Gap at charge neutrality of a Dirac cone in a hexagonal superlattice with plane group p3m1

In the infinite plane, H = σ·p + U + mσz with p = −i∇ and

U = −0.05 C₃
m = 0.2 − 0.1 C₁ + 0.1 C₂
C₁ = cos x + cos y + cos(x − y)
C₂ = sin x − sin y − sin(x − y)
C₃ = sin 2x − sin 2y − sin(2x − 2y)

The coordinates are the phases of the reciprocal basis vectors b₁ and b₂, the second anticlockwise of the first, and energies are in units of ħ|b₁| times the cone's velocity. Reciprocal vectors G = (h, j) have integer entries, and |G|² = h² + hj + j². Number the bands in order as …, −1, 1, …, continuing from the bare cones. Bound Δ = min E₁(k) − max E₋₁(k).

Bounds, including those on ‖W‖ and |k| below, are rounded outwards (lower ones down, upper ones up). Percentages and bounds on Δ come from the printed numbers.

Subdivision bounds the two entries of W = U + mσz: −0.11 ≤ 0.2 − 0.1 C₁ + 0.1 C₂ − 0.05 C₃ ≤ 0.74 and −0.51 ≤ −0.2 + 0.1 C₁ − 0.1 C₂ − 0.05 C₃ ≤ 0.11. So ‖W‖ ≤ 0.74.

H has no lowest level, so a truncated matrix A gives no bound by itself. In the window |E| < 0.64, and for |k| ≤ 0.578, an omitted wave keeps a margin d = |G| − 0.578 − 0.74 − 0.64. If every d is positive, the omitted block of H − E has an inverse between ±1/d, even while W is being switched on. So by the Schur complement, with N states kept, bands −1 and 1 lie between levels N/2 and N/2 + 1 of A − R and the same levels of A + R, where R = Σ W|p⟩⟨p|W/d over the omitted states. A bound counts only if it falls inside the window. Where a coarse search puts the edges:

states | least d | E₋₁ at Γ, in A | certified | E₁ at Γ, in A | certified
14 | (√3 − 0.578) − 1.38 ≈ −0.23 | −0.1881 | no bound | 0.1871 | no bound
38 | (√7 − 0.578) − 1.38 ≈ 0.69 | −0.18860 | [−0.18865, −0.18855] | 0.18649 | [0.18639, 0.18658]

In A, E₋₁ is too high with 14 states, and E₁ is too high with 14 states. The lattice's symmetries, with the spin turned to match and time reversed for each reflection, leave 1/6 of the zone, a triangle with corners Γ = (0, 0), K′ = (2/3, −1/3) and K = (1/3, 1/3).

k | bare cones | E₋₁ | E₁
Γ | 0, 0 | [−0.189, −0.188] | [0.186, 0.187]
(1/2, 0) | −0.50, 0.50 | [−0.472, −0.468] | [0.464, 0.468]
K | −0.58, 0.58 | [−0.552, −0.549] | [0.504, 0.509]
K′ | −0.58, 0.58 | [−0.514, −0.510] | [0.543, 0.548]

A is affine in k. On a triangle, the top Ritz value of A + R in the centre's states up to band −1 is convex, and so greatest at a corner. Six triangles give E₋₁ ≤ −0.179:

corners | top Ritz value there
Γ, (1/12, −1/24), (1/12, 1/12) | −0.179, −0.195, −0.220
(1/12, −1/24), (1/6, −1/12), (1/12, 1/12) | −0.196, −0.226, −0.219
(1/12, 1/12), (1/6, −1/12), (1/6, 1/6) | −0.231, −0.204, −0.320
(1/6, −1/12), (1/3, −1/6), (1/6, 1/6) | −0.222, −0.314, −0.291
(1/6, 1/6), (1/3, −1/6), K | −0.327, −0.258, −0.515
(1/3, −1/6), K′, K | −0.310, −0.469, −0.439

For E₁, add to A − R a large multiple of the projector on the centre's states up to band −1. By its rank, the least eigenvalue is still at most the level that bounds E₁. That is concave, and so least at a corner. Six triangles give E₁ ≥ 0.176:

corners | least eigenvalue there
Γ, (1/12, −1/24), (1/12, 1/12) | 0.176, 0.193, 0.217
(1/12, −1/24), (1/6, −1/12), (1/12, 1/12) | 0.194, 0.224, 0.216
(1/12, 1/12), (1/6, −1/12), (1/6, 1/6) | 0.228, 0.202, 0.316
(1/6, −1/12), (1/3, −1/6), (1/6, 1/6) | 0.219, 0.312, 0.287
(1/6, 1/6), (1/3, −1/6), K | 0.324, 0.255, 0.474
(1/3, −1/6), K′, K | 0.307, 0.493, 0.412

Conversely, E₋₁ ≥ −0.18865 at Γ and E₁ ≤ 0.18658 there too, so Δ ≤ 0.37523. The slack is the distance to that, as a share of its size. Now bisect the worst cell repeatedly, each half keeping its parent's bound if that is better.

triangles | max E₋₁ ≤ | min E₁ ≥ | Δ ≥ | slack | time
6 + 6 | −0.179 | 0.176 | 0.355 | 5.4% | 68 ms
24 + 24 | −0.18855 | 0.18639 | 0.37494 | 0.077% | 0.3 s

So 0.37494 ≤ Δ ≤ 0.37523. Discarding the cells whose bounds rule them out puts the maximum within 0.019 of Γ and the minimum within 0.037 of Γ, up to symmetry.